The best order of 6 unequal ions in a linear harmonic trap

6 classical particles move on the x axis: 4 of kind A (charge q = 3, trap energy 1.5x²) and 2 of kind B (charge q = 4, trap energy 2x²). A pair at distance r adds qq′/r. Find the order in the ground state, and enclose its energy E₀.

Bounds, including the cost of other orders, are rounded outwards (lower ones down, upper ones up) after allowing for numerical error, which can move even a round value, and the closest rival's energy is rounded down and its slack up. Percentages come from the printed bounds.

Clusters first. Write each trap energy as kx²/2. The k total 20, so Lagrange's identity bounds the trap energy below by Σ_pairs kk′r²/40, and each pair can be minimized alone.
pair | number | energy | best r | minimum
AA | 6 | (9/40)r² + 9/r | 2.714 | 4.9734
AB | 8 | (3/10)r² + 12/r | 2.714 | 6.6313
BB | 1 | (2/5)r² + 16/r | 2.714 | 8.8417
So E₀ ≥ 91.73. The sum of a triple's three such pair energies has the minimum (certified as below) AAA 16.647 (×4), ABA 20.185 (×12), ABB 24.549 (×4). Each pair lies in 4 triples, and dividing the total by 4 gives E₀ ≥ 101.75. The 15 clusters of 4, divided by 6, give 109.46. The 6 clusters of 5, divided by 4, give 115.68.

In a fixed order each pair energy is convex in x′ − x, so it lies above its tangent at trial positions, a constant force qq′/r². The particles then decouple. With G the net force on one from the others, minimizing kx²/2 − Gx gives E ≥ E_trial − Σ (kx − G)²/(2k) for that whole order. Take AABBAA at −3.08, −1.84, −0.63, 0.63, 1.84, 3.08. For each later particle, a row gives the distance, the pair energy and the force on that particle.
A₁ | 1.24, 7.258, 5.853 | 2.45, 4.898, 1.999 | 3.71, 3.235, 0.872 | 4.92, 1.829, 0.372 | 6.16, 1.461, 0.237
A₂ | 1.21, 9.917, 8.196 | 2.47, 4.858, 1.967 | 3.68, 2.446, 0.665 | 4.92, 1.829, 0.372
B₃ | 1.26, 12.698, 10.078 | 2.47, 4.858, 1.967 | 3.71, 3.235, 0.872
B₄ | 1.21, 9.917, 8.196 | 2.45, 4.898, 1.999
A₅ | 1.24, 7.258, 5.853
particle | G | kx | slack
A₁ | −9.333 | −9.24 | 0.0014
A₂ | −5.347 | −5.52 | 0.0050
B₃ | −2.722 | −2.52 | 0.0051
B₄ | 2.722 | 2.52 | 0.0051
A₅ | 5.347 | 5.52 | 0.0050
A₆ | 9.333 | 9.24 | 0.0014
The rows' pair energies sum to 18.681 + 19.05 + 20.791 + 14.815 + 7.258, and the trap adds 40.204. The minimum for AABBAA is therefore in [120.776, 120.800].

trial for AABBAA | lower | upper | gap/E₀
equal spacing 1.2 from −3, matched to the equilibrium | 120.20 | 120.92 | 0.60%
equilibrium rounded to 0.1 | 120.07 | 120.89 | 0.68%
equilibrium rounded to 0.01 | 120.776 | 120.800 | 0.020%
equilibrium rounded to 0.001 | 120.79784 | 120.79799 | 0.00012%
Measured from the final upper bound, the cluster bounds leave 24%, 16%, 9.4% and 4.2%.

The closest rival, AAABBA, taken at −3.1, −1.86, −0.78, 0.36, 1.66, 3.05, has the unbalanced forces 0.005, −0.059, −0.135, 0.105, 0.13, −0.056, so it can't go below its energy less its slack, 121.007 − 0.008 = 120.999. Certifying all 9 orders (up to reflection) at their equilibria, in interval arithmetic, took 0.01 s.
rank | order | spacings | E, at least
1 | AABBAA | 1.25, 1.20, 1.27, 1.20, 1.25 | 120.79797
2 | AAABBA | 1.24, 1.08, 1.15, 1.30, 1.38 | 121.007
3 | AABABA | 1.25, 1.20, 1.15, 1.18, 1.38 | 121.007
4 | ABAABA | 1.38, 1.17, 1.03, 1.17, 1.38 | 121.241
5 | AAABAB | 1.24, 1.08, 1.14, 1.18, 1.31 | 121.539
6 | AABAAB | 1.24, 1.20, 1.14, 1.06, 1.30 | 121.563
7 | AAAABB | 1.23, 1.07, 1.03, 1.16, 1.44 | 121.734
8 | ABAAAB | 1.37, 1.17, 1.02, 1.05, 1.30 | 121.80
9 | BAAAAB | 1.30, 1.05, 1.02, 1.05, 1.30 | 122.36
The first equilibrium's energy is at most 120.79798. So 120.79797 ≤ E₀ ≤ 120.79798, and the ground state is AABBAA. Any inequivalent order costs at least 0.20 more, about 0.17% of E₀.